⁵⁷Co in the f7/2–p3/2 shell model with pairing and quadrupole forces

⁵⁷Co is modelled as seven protons and ten neutrons outside an inert ⁴⁰Ca core, in the finite basis of the orbits 0f7/2 and 1p3/2 at ε = 0 and 2.1 MeV. They interact only through isovector pairing of time-reversed states, with G = 0.4 MeV (so that a J = 0 pair in one orbit gains (j + ½)G), and the force −0.12 MeV·(r₁r₂/b²)² P₂(cos θ₁₂) between distinct nucleons, for oscillator orbitals of length b. Bound the ground-state energy E, the lowest of 4,546 levels.

Bounds are rounded outwards (lower ones down, upper ones up). Gaps come from the printed numbers.

Diagonal elements of the interaction V, in MeV:
f7/2–f7/2, J = 0…7: −2.18, −0.47, −0.27, −0.03, 0.19, 0.30, 0.19, −0.27
f7/2–p3/2, J = 2…5: −0.33, 0.05, 0.49, −0.59 (T = 0) and −0.36, 0.18, 0.12, 0.27 (T = 1)
p3/2–p3/2, J = 0…3: −1.29, −0.10, 0.29, −0.10
Between J = 0 pairs in f7/2, p3/2, V ≈ [−2.18, −1.74; −1.74, −1.29].

Average over all determinants of protons (f7/2)⁷, neutrons (f7/2)⁸ (p3/2)². Pair counts times means of the unrounded V, isospin 0 then 1, are 31.5·(−0.0643) + 73.5·0.0255 for f7/2–f7/2, 7·(−0.1080) + 23·0.1080 for f7/2–p3/2 and 1·0.0287 for p3/2–p3/2. With Σε = 4.2, this centroid gives E ≤ 5.81.

H is the sum over 136 pairs of V + (ε₁ + ε₂)/16, whose lowest eigenvalues, with their (J, T), are at least −3.437 (0, 1), −0.775 (1, 0), −0.708 (5, 0) and −0.689 (2, 1). So E ≥ 136·(−3.437) ≥ −467.44. By Sasaki's bound one pair state holds at most (17 − 1)/2 = 8 pairs, so filling the multiplets gives E ≥ 24·(−3.437) + 24·(−0.775) + 88·(−0.708) ≥ −163.40.

Minimizing ⟨H⟩ over two-body density matrices that obey necessary conditions gives a lower bound. Coupled to good angular momentum, the matrix has 30 entries, with ⟨T²⟩ ≥ 15/4. D, Q and G require ⟨O†O⟩ ≥ 0 for O = aa, a†a† and a†a, and T1 and T2 require ⟨O†O + OO†⟩ ≥ 0 for a†a†a† and a†a†a, in blocks labelled by the rank and isospin of O. Where a row's optimum clearly violates a block not yet imposed, one is named. The last row gives up isospin averaging, to fix exactly Z = 7 valence protons.
conditions | blocks, largest size | E ≥ | gap | violated eigenvalue | time
D | 12, 3 | −467.38 | 11385% | G(1, 0): −11 | 10 ms
DQ | 24, 3 | −61.31 | 1529% | G(1, 0): −2.1 | 20 ms
DG | 28, 4 | −9.33 | 267% | Q(3, 0): −0.20 | 40 ms
DQG | 40, 4 | −4.22 | 143% | T2(5/2, 1/2): −0.14 | 30 ms
+T1 | 58, 12 | −4.22 | 143% | T2(5/2, 1/2): −0.14 | 70 ms
+T2 | 79, 34 | −1.69 | 82% | – | 0.2 s
+sharp Z | 86, 68 | −0.58 | 55% | – | 1 s
From above, Hartree–Fock (0.2 s) gives 4.09 and diagonalization (4,546 states, 0.4 s) gives 1.69. So −0.58 ≤ E ≤ 1.69 MeV, with the lower bound from the +sharp Z row, whose own certificate isn't printed. Gaps to that upper bound are shares of 4.12 MeV, the trial state's gain below the centroid.

In the trial state, the DQG certificate's squares make up its gap of 5.91 MeV (Q 51%, G 49%). Of its 16 G blocks, these matter most. Listed, from unrounded values, are the lowest eigenvalue at the DQ optimum, the MeV lost if the block is dropped, its squares' value in the trial state, and the main transitions in its leading square.
block | eigenvalue | loss | value | transitions
(1, 0) | −2.14 | 2.6 | 0.83 | 99% f7/2→f7/2
(3, 0) | −2.14 | 2.0 | 0.89 | 47% p3/2→f7/2, 38% f7/2→f7/2, 8% f7/2→p3/2
(5, 0) | −1.53 | 1.3 | 0.84 | 72% p3/2→f7/2, 20% f7/2→p3/2, 8% f7/2→f7/2
(4, 0) | −1.53 | 0.034 | 0.08 | 83% p3/2→f7/2, 15% f7/2→p3/2
(2, 0) | −1.53 | 0.022 | 0.07 | 68% p3/2→f7/2, 17% f7/2→p3/2, 10% f7/2→f7/2
(3, 1) | −0.43 | 0.011 | 0.18 | 41% p3/2→f7/2, 28% p3/2→p3/2, 24% f7/2→f7/2

The orbits' occupations (uncertified), and the number of pairs in the fullest J = 0 isotriplet, with I the total spin:
optimum | f7/2 | p3/2 | pairs | ⟨I²⟩
DQ | 12.42 | 4.58 | 22.08 | −346.0
DQG | 13.18 | 3.82 | 3.95 | 0.0
+T1 | 13.14 | 3.86 | 3.95 | 0.0
+T2 | 13.58 | 3.42 | 3.48 | 1.6
Hartree–Fock | 14.09 | 2.91 | 2.37 | 22.0
diagonalization | 13.93 | 3.07 | 2.87 | 15.8

With ⟨H⟩ ≤ 1.69 added, the last rung proves that the lowest state has, on average, 11.70 to 14.76 nucleons in f7/2 and 2.24 to 5.30 in p3/2. So f7/2 holds at least 0.24 fewer than the 15 of simple filling.